The spinless Salpeter equation for a particle of mass 1 in an inverse square root

In the continuum in three dimensions (ħ = c = 1), H = √(p² + 1) + V(r), with V = −0.1/√r. Bound the lowest level E for ℓ = 0, 1 and 3. Gaps are relative to the binding energy below 1.

Bounds are rounded outwards (lower ones down, upper ones up); those from the best φ have an extra margin of 10⁻⁸. Gaps and other percentages come from the printed numbers.

Two local substitutes for the root give lower bounds. One is Herbst's inequality, which in the sector ℓ is |p| ≥ C/r with C = 2Γ(ℓ/2 + 1)²/Γ(ℓ/2 + ½)². It's applied after √(p² + 1) ≥ s|p| + √(1 − s²) for any s in [0, 1]. The other uses that the square root is operator monotone: for any φ(r), 1 + p² ≥ M = 1 + φ′ + (2ℓ + 2)φ/r − φ², so H ≥ V + √M if M ≥ 0. From above, the root lies below each tangent (1 + p² + μ²)/(2μ), which gives a Schrödinger operator, and Ritz's method can take it exactly in momentum space. All bounds are proved in interval arithmetic. Brackets show the gap to the best bound on the other side.

For ℓ = 0, where the binding energy is about 0.0257 (uncertified):
- With C = 2/π and s = 0.16, V + 0.16C/r ≥ −0.02455, with its minimum at r ≈ 4.2, and the mass adds about 0.98712, so E ≥ 0.9625 (46%).
- φ = 0.14 gives M = 0.28/r + 0.9804 and E ≥ 0.9723 (7.7%), tightest at r ≈ 7.7.
- φ = 0.173 − 0.601/(5 + r) gives M = 0.346/r + 0.970071 − 1.202/(r(5 + r)) + 0.207946/(5 + r) + 0.239799/(5 + r)² and E ≥ 0.97415 (0.52%), tightest at r ≈ 10.
- The best φ solves a Klein–Gordon problem: a validated node count shows 1 + p² ≥ max(0.9742821 − V, 0)², so E ≥ 0.9742821 (0.010%).
- The nonrelativistic tangent μ = 1 adds 1 to the level of p²/2 + V, at most −0.02561680, so E ≤ 0.9743832 (0.39%).
- The tangent μ = 1.0086 adds about 1.00003666 to the level of p²/2.0172 + V, at most −0.02569003, so E ≤ 0.9743467 (0.25%).
- The radial function e^(−0.13r) has ⟨V⟩ = −3√26 √π/800 ≈ −0.03389166 and ⟨p²⟩ = 0.0169, so Jensen's inequality would put its kinetic term below 1.00841460. Its momentum density, ∝ p²/(p² + 0.0169)⁴, gives about 1.00831302, so E ≤ 0.9744214 (0.54%).
- Polynomials of 4, 6 and 8 terms times e^(−0.25r) give E ≤ 0.974286557, 0.974284692 and 0.974284686 (0.9 s).
So 0.9742821 ≤ E ≤ 0.974284686, a gap of 0.010%. The last Ritz step gained 0.23% of that.

For ℓ = 1, where the binding energy is about 0.0168 (uncertified):
- With C = π/2 and s = 0.12, V + 0.12C/r ≥ −0.01327, with its minimum at r ≈ 14, and the mass adds about 0.99277, so E ≥ 0.9795 (22%).
- φ = 0.11 gives M = 0.44/r + 0.9879 and E ≥ 0.98257 (3.8%), tightest at r ≈ 19.
- φ = 0.0586 + 0.0933r/(20 + r) gives M = 0.2344/r + 0.99656604 + 0.4665/(20 + r) − 0.01093476r/(20 + r) − 0.0933r/(20 + r)² − 0.00870489r²/(20 + r)² and E ≥ 0.983185 (0.15%), tightest at r ≈ 14.
- The best φ gives E ≥ 0.983209954 (0.00062%).
- The nonrelativistic tangent μ = 1 adds 1 to the level of p²/2 + V, at most −0.016761110, so E ≤ 0.98323889 (0.17%).
- The tangent μ = 1.0056 adds about 1.000015593 to the level of p²/2.0112 + V, at most −0.016792330, so E ≤ 0.98322327 (0.079%).
- The radial function r e^(−0.11r) has ⟨V⟩ = −7√22 √π/2560 ≈ −0.022732351 and ⟨p²⟩ = 0.0121, so Jensen's inequality would put its kinetic term below 1.006031809. Its momentum density, ∝ p⁴/(p² + 0.0121)⁶, gives about 1.006008976, so E ≤ 0.98327663 (0.40%).
- Polynomials of 4, 6 and 8 terms times r e^(−0.15r) give E ≤ 0.9832100679, 0.9832100582 and 0.9832100581 (1.0 s).
So 0.983209954 ≤ E ≤ 0.9832100581, a gap of 0.00062%. The last Ritz step gained under 0.1% of that.

For ℓ = 3, where the binding energy is about 0.0108 (uncertified):
- With C = 9π/8 and s = 0.089, V + 0.089C/r ≥ −0.00795, with its minimum at r ≈ 40, and the mass adds about 0.99603, so E ≥ 0.9880 (11%).
- φ = 0.086 gives M = 0.688/r + 0.992604 and E ≥ 0.98902 (1.9%), tightest at r ≈ 47.
- φ = 0.1225 − 3.743/(50 + r) gives M = 0.98/r + 0.98499375 − 29.944/(r(50 + r)) + 0.917035/(50 + r) − 10.267049/(50 + r)² and E ≥ 0.9892247 (0.051%), tightest at r ≈ 39 and 84.
- The best φ gives E ≥ 0.9892301811 (0.00013%).
- The nonrelativistic tangent μ = 1 adds 1 to the level of p²/2 + V, at most −0.0107606800, so E ≤ 0.989239320 (0.085%).
- The tangent μ = 1.0036 adds about 1.0000064568 to the level of p²/2.0072 + V, at most −0.0107735800, so E ≤ 0.989232877 (0.025%).
- The radial function r³ e^(−0.085r) has ⟨V⟩ ≈ −0.0143515237 and ⟨p²⟩ = 0.007225, so Jensen's inequality would put its kinetic term below 1.0036059984. Its momentum density, ∝ p⁸/(p² + 0.007225)¹⁰, gives about 1.0036023406, so E ≤ 0.989250817 (0.19%).
- Polynomials of 4, 6 and 8 terms times r³ e^(−0.12r) give E ≤ 0.98923019585, 0.98923019547 and 0.98923019546 (1.1 s).
So 0.9892301811 ≤ E ≤ 0.98923019546, a gap of 0.00013%. The last Ritz step gained under 0.1% of that.

The step from ℓ = 0 to ℓ = 1 is therefore between 0.0089252 and 0.0089280.